Weighted clusters for the transverse-field Ising antiferromagnet on the stacked triakis triangular lattice, J = (1, 1, 1, 1), h = 3

Spins 1/2 with Pauli matrices X, Y, Z sit on the infinite stacked triakis triangular lattice (identical layers directly above each other). Its 3D cell has three sites (A, B1, B2), and A(1,0,0) is A shifted by (1,0,0) cells. Each cell's twelve bonds form four symmetry classes:
class 1, J₁ = 1: A–A(1,0,0), A–A(0,1,0), A–A(1,−1,0) (in a layer, making sheets)
class 2, J₂ = 1: A–B1, A–B1(1,0,0), A–B1(0,1,0), A–B2, A–B2(−1,0,0), A–B2(0,−1,0) (in a layer, making sheets)
class 3, J₃ = 1: A–A(0,0,1) (between layers, making chains)
class 4, J₄ = 1: B1–B1(0,0,1), B2–B2(0,0,1) (between layers, making chains)
H = Σ J ZᵢZⱼ − h Σ Xᵢ counts each bond once, with h = 3. Bound the ground-state energy per site, e.

Bounds are rounded outwards (lower ones down, upper ones up), and a tiny safety margin can shift even round values. Unless stated otherwise, gaps and percentages come from the printed numbers.

Let z₁, z₂, z₃, z₄ be the means of ⟨ZZ⟩ over each class and x(A), x(B) those of ⟨X⟩ over each letter's sites. Then e = z₁ + 2z₂ + (1/3)z₃ + (2/3)z₄ − x(A) − 2x(B). A site's X term anticommutes with its half of its bonds, of norm 7 at an A site and 2.5 at a B site. Their squares add, so e ≥ −(1/3)√(3² + 7²) − (2/3)√(3² + 2.5²) ≥ −5.1421.

Any state bounds e from above. These repeat a unit along the given cell vectors, perhaps with commuting or disjoint gates on top, so that interval arithmetic can evaluate them on the infinite lattice.
optimized unit | repeated by | e ≤
six unentangled spins | (1,0,0) (0,1,1) (0,1,−1) | −3.1936
six spins with 24 commuting gates exp(−iθSᶻSᶻ), one a bond, in local axes | (1,0,0) (0,1,1) (0,1,−1) | −3.2667
one 12-site cluster | (1,0,1) (1,0,−1) (1,−2,1) | −3.2189
one 16-site and two 1-site clusters joined by four 4-site and one 2-site gate | (1,0,1) (1,−1,−2) (1,−2,1) | −3.2455

For Anderson's cluster bound, spread one cell's total couplings, 3 for z₁, 6 for z₂, 1 for z₃, 2 for z₄, −3 for x(A) and −6 for x(B), over the matching terms in a cluster, to make an operator W. Averaged over its symmetry copies, ⟨W⟩ = 3e in the ground state, so e ≥ λ/3 for its lowest eigenvalue λ. The weights can be tuned, and other terms added with weights that cancel over equivalent places, since neither changes that average. These are five of 30 clusters tried with tuned weights, each the best trade-off of bound and simplicity in its size range, except II, picked as a weaker contrast:
I, a class-4 bond with five of its eight neighbours: B1, B1(0,0,1), A, A(−1,0,0), A(0,−1,0), A(−1,0,1), A(0,−1,1)
II, a square with four of its 40 neighbours: A, A(1,0,0), A(1,0,1), A(0,0,1), B2, B1(1,0,0), B2(0,0,1), B1(1,0,1)
III, a class-4 bond with seven of its eight neighbours: B1, B1(0,0,1), A, A(0,0,1), A(−1,0,0), A(0,−1,0), A(−1,0,1), A(0,−1,1), B1(0,0,−1)
IV, a class-4 bond with its eight neighbours: B1, B1(0,0,1), B1(0,0,−1), B1(0,0,2), A, A(−1,0,0), A(0,−1,0), A(0,0,1), A(−1,0,1), A(0,−1,1)
V, a class-1 bond with eight of its 22 neighbours and four further sites: A, A(1,0,0), B2, B1(1,0,0), A(0,1,0), A(1,−1,0), A(0,0,1), A(0,0,−1), A(1,0,1), A(1,0,−1), B2(0,0,1), B2(0,0,−1), B1(1,0,1), B1(1,0,−1)

The table has certified lower bounds on e, with the number of free weights in brackets. The gap is from a row's best bound to the best trial state's energy, relative to that energy's magnitude, 3.2667.
cluster | sites | bonds by class | equal weights | tuned weights | added pair terms | added three-site terms | gap | seconds
I | 7 | 4+5+2+1 | −3.5787 | −3.5214 (7) | −3.5056 (24) | −3.5051 (113) | 7.3% | 0.7
II | 8 | 2+8+2+2 | −3.7316 | none free | none free | none free | 14% | 0.2
III | 9 | 6+6+3+2 | −3.5331 | −3.4718 (6) | −3.4613 (18) | −3.4604 (80) | 5.9% | 2
IV | 10 | 6+6+3+3 | −3.5697 | −3.4596 (2) | −3.4552 (7) | −3.4547 (23) | 5.8% | 0.8
V | 14 | 7+14+4+4 | −3.6040 | −3.4270 (7) | −3.4002 (27) | not run | 4.1% | 22
On V, tuned weights close 52% of the gap from −3.6040 and added pair terms 7.9%. The 7 sites of I beat the 8 of II by 0.2265.

Number the sites of V from 1 to 14. Each row's terms share its weight evenly.
for | terms | equal weight | mean in a ground state of that W | tuned weight
z₁ | 1–2 | 3/7 | 0.692 | 1.11
z₁ | 1–5, 1–6, 2–5, 2–6 | 12/7 | −0.637 | 1.76
z₁ | 7–9, 8–10 | 6/7 | 0.311 | 0.13
z₂ | 1–3, 1–4, 2–3, 2–4 | 12/7 | −0.569 | 4.02
z₂ | 3–5, 4–6 | 6/7 | 0.383 | 1.52
z₂ | 7–11, 7–13, 8–12, 8–14, 9–11, 9–13, 10–12, 10–14 | 24/7 | −0.457 | 0.46
z₃ | 1–7, 1–8, 2–9, 2–10 | 1 | −0.592 | 1
z₄ | 3–11, 3–12, 4–13, 4–14 | 2 | −0.470 | 2
x(A) | 1, 2 | −0.75 | 0.461 | −2.51
x(A) | 5, 6 | −0.75 | 0.698 | −0.07
x(A) | 7, 8, 9, 10 | −1.5 | 0.737 | −0.42
x(B) | 3, 4 | −2 | 0.731 | −4.8
x(B) | 11, 12, 13, 14 | −4 | 0.775 | −1.2
Equal weights let z₂ be −0.569 on 1–3 but 0.383 on the equivalent 3–5. Tuning gives these two terms the weights 1.0 and 0.76, and both means become −0.195 in a mixture of the tuned W's lowest states. With these rounded weights, interval Cholesky factorization proves W ≥ −10.2809, so e ≥ −3.4270.

That optimum still tells apart operators that the lattice makes equivalent. Added terms equalize the sets (a), (b) and (c) in turn, each the best of up to four tried, using six of the 20 further free weights.
set | added terms | mean just before its turn | weight
(a) | Y₁Y₁₁, Y₁Y₁₂, Y₁Y₁₃, Y₁Y₁₄, Y₂Y₁₁, Y₂Y₁₂, Y₂Y₁₃, Y₂Y₁₄ | −0.037 | 0.01
(a) | Y₃Y₇, Y₄Y₇, Y₃Y₈, Y₄Y₈, Y₃Y₉, Y₄Y₉, Y₃Y₁₀, Y₄Y₁₀ | −0.015 | 0.31
(a) | Y₅Y₁₁, Y₅Y₁₂, Y₆Y₁₃, Y₆Y₁₄ | −0.182 | −0.32
(b) | Y₁Y₃, Y₁Y₄, Y₂Y₃, Y₂Y₄ | 0.165 | 0
(b) | Y₃Y₅, Y₄Y₆ | 0.212 | 0.28
(b) | Y₇Y₁₁, Y₇Y₁₃, Y₈Y₁₂, Y₈Y₁₄, Y₉Y₁₁, Y₉Y₁₃, Y₁₀Y₁₂, Y₁₀Y₁₄ | 0.096 | −0.28
(c) | Y₁Y₂ | 0.196 | 0.31
(c) | Y₁Y₅, Y₁Y₆, Y₂Y₅, Y₂Y₆ | 0.139 | −0.25
(c) | Y₇Y₉, Y₈Y₁₀ | 0.151 | −0.06
The 13 earlier weights are now 1.23, 1.83, −0.06, 4.25, 1.78, −0.03, 1, 2, −2.49, −0.21, −0.3, −4.97, −1.03. With this rounding, W ≥ −10.2186, so e ≥ −3.4062, a gain of 0.0208. With unrounded weights, the three steps bring 53%, 34% and 13% of the gain. The table's −3.4002 comes from a separate certificate, with all 27 free weights tuned to seven decimals.

The best lower bound is the table's entry for V with added pair terms, whose certificate isn't printed. So −3.4002 ≤ e ≤ −3.2667, which is 0.0731 to 0.2066 below the unentangled state's −3.1936.
uncertified mean | optimum of cluster V | best trial state | difference × coefficient in e
z₁ | −0.1193 | −0.1704 | −0.0511
z₂ | −0.1889 | −0.1343 | 0.1092
z₃ | −0.3726 | −0.4876 | −0.0383
z₄ | −0.2986 | −0.2576 | 0.0273
x(A) | 0.8307 | 0.7029 | 0.1278
x(B) | 0.8746 | 0.8953 | −0.0414
The last column adds up to 0.1335, which is cluster V's gap.

Retuning cluster IV, without added terms, at other values of h gives these bounds, beside some of its uncertified means:
h | e ≥ | x(A) | x(B)
0 | −2.0001 | 0.00 | 0.00
1 | −2.1826 | 0.47 | 0.28
2 | −2.6820 | 0.70 | 0.64
4 | −4.3568 | 0.91 | 0.93
5 | −5.2956 | 0.93 | 0.96
7 | −7.2229 | 0.96 | 0.98
Used as a trial state at another h, the original ground state has energy e + (−(1/3)x(A) − (2/3)x(B))(h − 3), which can't be below that row's bound. Since e ≤ −3.2667, h = 7 gives (1/3)x(A) + (2/3)x(B) ≤ (−7.2229 + 3.2667)/(−4) ≤ 0.990 and h = 2 gives (1/3)x(A) + (2/3)x(B) ≥ (−2.6820 + 3.2667)/1 ≥ 0.584.